Using the spin of an open shell in a 2-RDM bound: 8 electrons in 6 orbitals of triplet 2-azetidinone with its O–C2 bond stretched to 1.40 Å

Triplet 2-azetidinone (C₃H₅NO, SMILES O=C1CCN1, with its heavy atoms numbered from the left), with its O–C2 bond stretched from 1.26 to 1.40 Å. We keep 8 electrons in 6 atom-centred combinations of ROHF/6-31G orbitals of the triplet, and freeze the other 30. They are 1 = sp(O→C2), 2 = sp(C2→O), 3 = p(O), 4 = sp(N), 5 = p′(O), 6 = sp(C2).

H = Σ h_pq E_pq + ½ Σ (pq|rs)(E_pq E_rs − δ_qr E_ps), where E_pq = a_p†a_q + b_p†b_q, and a and b annihilate up and down electrons. Our bounds are for this finite model, defined by these rounded integrals, with h_pq = h_qp, (pq|rs) = (qp|rs) = (rs|pq) and all others zero. Repulsion integrals under 3 were replaced by their mean field. All energies are in millihartree.
h11 = −4496, h22 = −3395, h33 = −3928, h44 = −2582, h55 = −3905, h66 = −2829, h12 = −507, h13 = 8, h14 = 16, h15 = 19, h16 = 39, h23 = 36, h24 = −19, h25 = 6, h26 = −67, h34 = −15, h35 = −3, h36 = −112, h45 = −26, h46 = 77, h56 = 28
(11|11) = 1033, (11|22) = 530, (11|33) = 778, (11|44) = 220, (11|55) = 770, (11|66) = 359, (22|22) = 776, (22|33) = 418, (22|44) = 289, (22|55) = 415, (22|66) = 567, (33|33) = 785, (33|44) = 205, (33|55) = 699, (33|66) = 308, (44|44) = 732, (44|55) = 210, (44|66) = 288, (55|55) = 767, (55|66) = 305, (66|66) = 616
(12|12) = 15, (13|13) = 73, (15|15) = 72, (16|16) = 3, (23|23) = 6, (25|25) = 4, (26|26) = 52, (35|35) = 38, (36|36) = 3, (46|46) = 3
(11|12) = 7, (11|16) = −20, (11|24) = −12, (11|26) = 6, (11|34) = 5, (11|35) = −3, (11|36) = 10, (11|45) = 7, (22|12) = 34, (22|13) = −4, (22|14) = −3, (22|23) = −4, (22|24) = −19, (22|36) = 9, (22|45) = 3, (33|12) = −6, (33|16) = −16, (33|24) = −7, (33|26) = 6, (33|34) = 5, (33|35) = −3, (33|36) = 5, (33|45) = 6, (44|13) = −8, (44|14) = 10, (44|15) = −5, (44|16) = 3, (44|23) = −7, (44|24) = −7, (44|25) = −6, (44|26) = −15, (44|35) = 5, (44|36) = −4, (44|46) = −6, (44|56) = −6, (55|12) = −7, (55|16) = −15, (55|24) = −7, (55|26) = 5, (55|34) = 4, (55|35) = −3, (55|36) = 4, (55|45) = 7, (66|12) = 6, (66|16) = 12, (66|23) = 4, (66|24) = −6, (66|26) = 15, (66|36) = −6, (66|46) = 3
(12|36) = 4, (13|16) = 4, (13|23) = 5, (13|26) = 14, (15|25) = 3, (23|26) = 9

How cheaply can we narrow the window on the energy E of the lowest triplet, and how much comes from its spin alone? The variational 2-RDM (two-electron reduced density matrix) lower bound, or bootstrap, is a semidefinite program. Its unknowns are the one- and two-body moments (expectation values), and it minimizes ⟨H⟩ under conditions that the true state meets. The moments that it finds, the minimizer, need not be those of any state. They can be taken real, and averaged over spin rotations. For an open shell, averaging over rotations makes the program smaller but the bound weaker. We start with the sum rules ⟨N⟩ = 8, ⟨E_pq N⟩ = 8⟨E_pq⟩ and ⟨S²⟩ = 2, and with ⟨O†O⟩ ≥ 0 for every O that removes two electrons (the P condition), adds two (Q) or moves one (G). Our plan from the start is to take the state with Sz = S in place of the average over rotations. In the first step we compare that with some cheap conditions, and then we set a target for the gap. At each later step we try further conditions, going on to larger ones, up to a limit, if none gains much. We shortlist them by their results, and from that list keep the cheapest that meets the target, or else the cheapest that gains at least nine tenths as much as the best.

For orbital 1, say, α1 = a1†a1, β1 = b1†b1, α1′ = 1 − α1, n1 = E11, m1 = 2 − n1, q1 = n1 − 1, S1 is its spin, and s1 projects on single occupation. A configuration lists the number of electrons in each orbital. The upper bound comes from a trial state, here the lowest triplet eigenvector, at −17075.744. Its main configurations, with their weights rounded down, are 112211 45.4%, 202211 28.9%, 022211 8.4%, 201212 4.7%, 111212 3.8%, 112112 1.7%. Numbers are computed in floating point unless they are called proved. Proved bounds are rounded outwards. Unproved energies and gains can be off by 1 in their last digit, as we round them so that they add up. Working uses the printed numbers, an expectation value given without working uses the unrounded moments, and a 0 may be a small number rounded.

Step 1. P, Q and G give −17082.079, which leaves a gap of 6.335. We show a few of the moments, rounded, in units of 10⁻⁴. We mostly pick ones that differ a lot from the trial state's, or that a test below depends on.
moment | meaning | trial state | minimizer
q5 | excess electrons in p′(O) | 32 | 217
s5 | p′(O) singly occupied | 9961 | 9774
S1·S5 | spin correlation of sp(O→C2) and p′(O) | 289 | 490
S2·S5 | spin correlation of sp(C2→O) and p′(O) | −229 | −452
S2·S6 | spin correlation of sp(C2→O) and sp(C2) | 2 | 126
E63 | an electron from p(O) to sp(C2) | 2903 | 2986
E13² | a pair from p(O) to sp(O→C2) | −90 | −220
Against the trial state, the minimizer changes the terms of H that move no electrons by −9.59. Among the others, it saves most on moving an electron from p(O) to sp(C2) (−1.61), then a pair from p(O) to sp(O→C2) (−0.95).

Erdahl's T2 condition is ⟨O†O + OO†⟩ ≥ 0 for any sum O of products of a creator followed by two annihilators. The three-body terms cancel. Braces limit O to some orbitals. Three sets in braces give the orbitals for each of O's three factors. We can ask that a few orbitals have a positive reduced density matrix, with only the electron numbers and spins that the other orbitals can complete. Its higher moments are new unknowns, shared with any other condition on those orbitals.
A condition's cost is its number of Lagrange multipliers: one for an equation or inequality, and r(r + 1)/2 for each spin block with r rows, which makes 2034 for P, Q and G. Its least eigenvalue is that of its matrix at the current minimizer, in the moments' units, with a row for each distinct product of operators. Its gain is the rise in the bound when we add it and solve again. A density matrix has a row for each allowed state. Higher moments are chosen to make the least eigenvalue as large as possible, even where kept conditions share them.
Instead of averaging over rotations, we can take the member |ψ⟩ of the multiplet with Sz = S. Its up and down moments are then separate unknowns, the sum rules say that N↑ − 5, N↓ − 3 and S₊ = Σ a_p†b_p annihilate it, and each block has one change in Sz instead of one spin.
To search for good orbitals for a type of condition, we estimate the gains of many choices, solve with up to three of the most promising, and list the best. Other candidates may just take the orbitals of a numbered test. In all we solve with 7 conditions, and list 4.
condition | cost | least eigenvalue | gain
T2 on {1,2,4,6}†{6}{1,2,6} | 246 | −43 | 0.249
T2 on {1,2,6} | 423 | −44 | 0.390
density matrix of {1,2,3,6} | 426 | −3.8 | 3.240
P, Q and G for Sz = S | 5772 | – | 6.013
Taking Sz = S gains most in this table, but we put a low cap on the others' cost. Adding all of T1 instead, as defined below, would gain 3.763 at a cost of 2695. As planned, we take Sz = S from now on, and the gap falls to 0.322. We set a target of 0.05.

Step 2. The unit is now 10⁻⁵.
moment | meaning | trial state | minimizer
q5 | excess electrons in p′(O) | 315 | 615
m3q5 | holes in p(O) times excess electrons in p′(O) | 346 | 684
α4 − β4 | spin density of sp(N) | 2687 | 2893
α5 − β5 | spin density of p′(O) | 99343 | 99034
E63 | an electron from p(O) to sp(C2) | 29031 | 29096

T1 is like T2, but for products of three annihilators. The negative eigenvalues of the whole T1 matrix, over spin orbitals, add up to −1658 in those units, with most weight on products of the orbitals 246 (15%), 135 (15%), 146 (10%) and 235 (10%). Those of T2 add up to −8194, led by 1†24 (4%), 2†35 (3%), 3†24 (3%) and 2†15 (3%).

To find the numbered tests, we scan thousands of simple inequalities at the minimizer, and pick a few that it breaks, favouring short ones with a large estimated gain.

(1) This tests the amplitude for moving an electron from sp(O→C2) to sp(C2→O) with the T1 operators u = b2b3b5, v = b1b3b5 and w = b2b5b6, writing (u,v) for ⟨u†v + vu†⟩.
(u,u) = ⟨β2β3β5 + β2′β3′β5′⟩ = ⟨β3′ − β2β3′ + β2β5 − β3′β5⟩ = 10222 − 2946 + 299 − 675 = 6900
(v,v) = ⟨β1β3β5 + β1′β3′β5′⟩ = ⟨β3′ − β1β3′ + β1β5 − β3′β5⟩ = 10222 − 7344 + 362 − 675 = 2565
(w,w) = ⟨β2β5β6 + β2′β5′β6′⟩ = ⟨1 − β2 − β5 − β6 + β2β5 + β2β6 + β5β6⟩ = 100000 − 38626 − 791 − 13355 + 299 + 4079 + 264 = 51870
(u,v) = ⟨−b2†b1β3′ + b2†b1β5⟩ = −4441 + 97 = −4344
(u,w) = ⟨b6†b3 − b6†b3β2 − b6†b3β5⟩ = 28294 − 9543 − (−35) = 18786
(v,w) = ⟨−b2†b6†b3b1⟩ = −11050
For O = 6u + 5v − w, (O,O) = 36(6900) + 25(2565) + 51870 + 60(−4344) − 12(18786) − 10(−11050) = −11177, which is impossible. The trial state gives 662.

(2) This tests the amplitude for moving an electron from p(O) to sp(C2) with the T2 operators u = a2†b3b5, v = a2†b5b6 and w = a1†b5b6.
(u,u) = ⟨α2′β3β5 + α2β3′β5′⟩ = ⟨β5 + α2β3′ − α2β5 − β3′β5⟩ = 791 + 2883 − 465 − 675 = 2534
(v,v) = ⟨α2′β5β6 + α2β5′β6′⟩ = ⟨α2 − α2β5 − α2β6 + β5β6⟩ = 37166 − 465 − 3849 + 264 = 33116
(w,w) = ⟨α1′β5β6 + α1β5′β6′⟩ = ⟨α1 − α1β5 − α1β6 + β5β6⟩ = 66474 − 522 − 10159 + 264 = 56057
(u,v) = ⟨b6†b3α2 − b6†b3β5⟩ = 9128 − (−35) = 9163
(u,w) = ⟨a2†b6†b3a1⟩ = 10029
(v,w) = ⟨a2†a1 − a2†a1β5 − a2†a1β6⟩ = 45006 − 100 − 5400 = 39506
For O = 14u − 5v + w, (O,O) = 196(2534) + 25(33116) + 56057 − 140(9163) + 28(10029) − 10(39506) = −16447, which is impossible. The trial state gives 23118. Mixing in 16447/39565 ≈ 42% of the trial state would repair it, so alone it can close at most that much of the gap.

T2′ extends T2 by letting each of its two squares add its own single annihilators, on any of the same orbitals, to O. Spin-resolved P, Q and G count only the part of O|ψ⟩ whose spin equals its Sz = M ≥ 0. With O′ = [S₊, O] and O″ = [S₊, O′], its squared norm is ⟨O†O⟩ − ⟨O′†O′⟩/(2M + 2) + ⟨O″†O″⟩/(2(2M + 2)(2M + 3)).
We solve with 14 conditions, and list 10.
condition | cost | least eigenvalue | gain
(2) alone | 1 | – | 0.025
(1) with any coefficients | 6 | −190 | 0.121
density matrix of {1,4,6} | 116 | – | 0.034
T1 on {4}{1,2}{3,6} | 176 | −198 | 0.136
T1 on {5}{1,2}{3,6} | 176 | −198 | 0.137
T2′ on {1,2}†{5}{3,6} | 526 | −167 | 0.096
T1 on {1,2,4,6} | 620 | −167 | 0.104
spin-resolved P | 906 | 0 | 0.000
spin-resolved Q | 906 | −23 | 0.021
spin-resolved G | 3960 | −12 | 0.031
We keep T1 on {5}{1,2}{3,6}, and the gap falls to 0.185.

Step 3. The unit is now 10⁻⁶.
moment | meaning | trial state | minimizer
q5 | excess electrons in p′(O) | 3153 | 4424
m3q5 | holes in p(O) times excess electrons in p′(O) | 3459 | 5027
α3 − β3 | spin density of p(O) | 95481 | 96724
α5 − β5 | spin density of p′(O) | 993429 | 992051
E63 | an electron from p(O) to sp(C2) | 290312 | 290748

The negative eigenvalues of T1 add up to −4550, led by 246 (9%), 135 (8%), 235 (8%) and 146 (6%). Those of T2 add up to −18481, led by 2†35 (4%), 2†12 (3%), 1†12 (3%) and 1†35 (3%).

(3) This tests the amplitude for moving an electron from p(O) to sp(O→C2) with the T1 operators u = b3a5b5, v = b1a5b5 and w = a3b3b5.
(u,u) = ⟨β3α5β5 + β3′α5′β5′⟩ = ⟨β3′ − β3′α5 − β3′β5 + α5β5⟩ = −57, which is already impossible
(v,v) = ⟨β1α5β5 + β1′α5′β5′⟩ = ⟨1 − β1 − α5 − β5 + β1α5 + β1β5 + α5β5⟩ = 2893
(w,w) = ⟨α3β3β5 + α3′β3′β5′⟩ = ⟨β5 + α3′β3′ − α3′β5 − β3′β5⟩ = 1679
(u,v) = ⟨−b1†b3 + b1†b3α5 + b1†b3β5⟩ = −408
(u,w) = ⟨a5†a3β3′ − a5†a3β5⟩ = 198
(v,w) = ⟨−a5†b1†b3a3⟩ = −42
For O = 8u + v − w, (O,O) = 64(−57) + 2893 + 1679 + 16(−408) − 16(198) − 2(−42) = −8688, which is impossible. The trial state gives 1368.

(4) X = α5 + β5 − β3′ takes integer values, so X(X − 1) ≥ 0.
⟨½X(X − 1)⟩ = ⟨β3′ − β3′α5 − β3′β5 + α5β5⟩ = 101801 − 101671 − 4975 + 4787 = −58, which is impossible. The trial state gives 88.

We solve with 27 conditions, and list 12. From a long list like this one we also drop some at random, but never the best of all.
condition | cost | least eigenvalue | gain
(4) for every choice of orbitals | 30 | – | 0.000
T1 on {1,3,5} | 92 | −147 | 0.005
density matrix of {1,3,5} | 116 | – | 0.011
T1 on {4}{1,2}{3,6} | 176 | 0 | 0.000
T1 on {1,2,3,4} | 620 | −181 | 0.033
T1 on {1,2,3,6} | 620 | −170 | 0.026
spin-resolved Q | 906 | −122 | 0.005
spin-resolved P | 906 | 0 | 0.000
T2 on {1,2,3} | 1422 | 26 | 0.000
T1 on {1,2,3,4,6} | 2660 | −483 | 0.105
spin-resolved G | 3960 | −138 | 0.024
T1 on {2,3,6}{1,2,3,6}{2,3,4,5,6} | 4304 | −438 | 0.091
The last addition has cut the gain of T1 on {4}{1,2}{3,6} from 0.136 to 0.000. We keep T1 on {1,2,3,4,6}, and the gap falls to 0.080.

Step 4. The unit is now 10⁻⁵.
moment | meaning | trial state | minimizer
q5 | excess electrons in p′(O) | 315 | 330
s5 | p′(O) singly occupied | 99613 | 99597
α3 − β3 | spin density of p(O) | 9548 | 9578
α6 − β6 | spin density of sp(C2) | 85155 | 85114
E63 | an electron from p(O) to sp(C2) | 29031 | 29061
Against the trial state, the minimizer changes the terms of H that move no electrons by −0.062. Among the others, it saves most on moving an electron from p(O) to sp(C2) (−0.060), then an electron from p(O) to p′(O) (−0.020).

The negative eigenvalues of T1 add up to −92, led by 235 (9%), 125 (9%), 356 (7%) and 135 (6%). Those of T2 add up to −514, led by 3†24 (3%), 2†12 (3%), 6†12 (3%) and 3†46 (3%).

We solve with 11 conditions, and list 10.
condition | cost | least eigenvalue | gain
T2 on {1,2} | 116 | 152 | 0.000
density matrices of {1,2,3}, {1,2,4}, {1,2,5} and {1,2,6} | 464 | – | 0.008
spin-resolved Q | 906 | −3.6 | 0.001
spin-resolved P | 906 | 0 | 0.000
spin-resolved G | 3960 | −2.5 | 0.008
T1 on {2,3,6}{1,2,3,6}{2,3,4,5,6} | 4304 | −8.5 | 0.007
T2 on {1,2,3,6} | 8432 | −3.7 | 0.004
T2′ on {1,2,3,6}†{1,2,6}{2,3,6} | 8432 | −4.8 | 0.010
all of T1 | 8610 | −14 | 0.028
T2′ on {1,2,3,6} | 9912 | −5.6 | 0.012
We keep all of T1, and the gap falls to 0.052.

Step 5.
moment | meaning | trial state | minimizer
q5 | excess electrons in p′(O) | 315 | 336
α3 − β3 | spin density of p(O) | 9548 | 9575
α6 − β6 | spin density of sp(C2) | 85155 | 85126
S2·S6 | spin correlation of sp(C2→O) and sp(C2) | 18 | 27
E63 | an electron from p(O) to sp(C2) | 29031 | 29048

The negative eigenvalues of T2 add up to −193, led by 1†12 (5%), 2†12 (5%), 6†12 (4%) and 3†46 (3%).

We solve with 9 conditions, and list 7.
condition | cost | least eigenvalue | gain
density matrix of {1,2,3} | 116 | – | 0.002
density matrices of {1,2,3}, {1,2,4}, {1,2,5} and {1,2,6} | 464 | – | 0.007
spin-resolved Q | 906 | −1.5 | 0.001
spin-resolved P | 906 | 1.3 | 0.000
T2 on {1,2,3} | 1422 | 1.5 | 0.000
spin-resolved G | 3960 | −1.1 | 0.004
T2′ on {1,2,3,6} | 9912 | −3.7 | 0.009
We keep the density matrix of {1,2,3}, and the gap falls to 0.050.

That meets the target, to these digits. All three spin-resolved conditions, in place of our additions, would leave 0.272. Leaving out each addition in turn would lose 0.000, 0.000, 0.028 and 0.002. For comparison, P, Q and G for Sz = S would leave 0.052 with all of T1 at a cost of 8610, or 0.000 with all of T2′ at a cost of 109632.

For the conditions that we kept, the Lagrange multipliers write H as a constant plus terms with nonnegative expectation values (a sum-of-squares certificate, too long to print). Rounding them and the trial state, checking in exact arithmetic and rounding the result outwards proves −17075.794 ≤ E ≤ −17075.743. Strictly, that window is slightly wider than the target.
Evaluating the certificate in the trial state shows where the remaining gap is, rounded so as to add up: 0.002 in Q, 0.036 in G, 0.010 in all of T1 and 0.002 in the density matrix of {1,2,3}. The other conditions have under 0.001 each.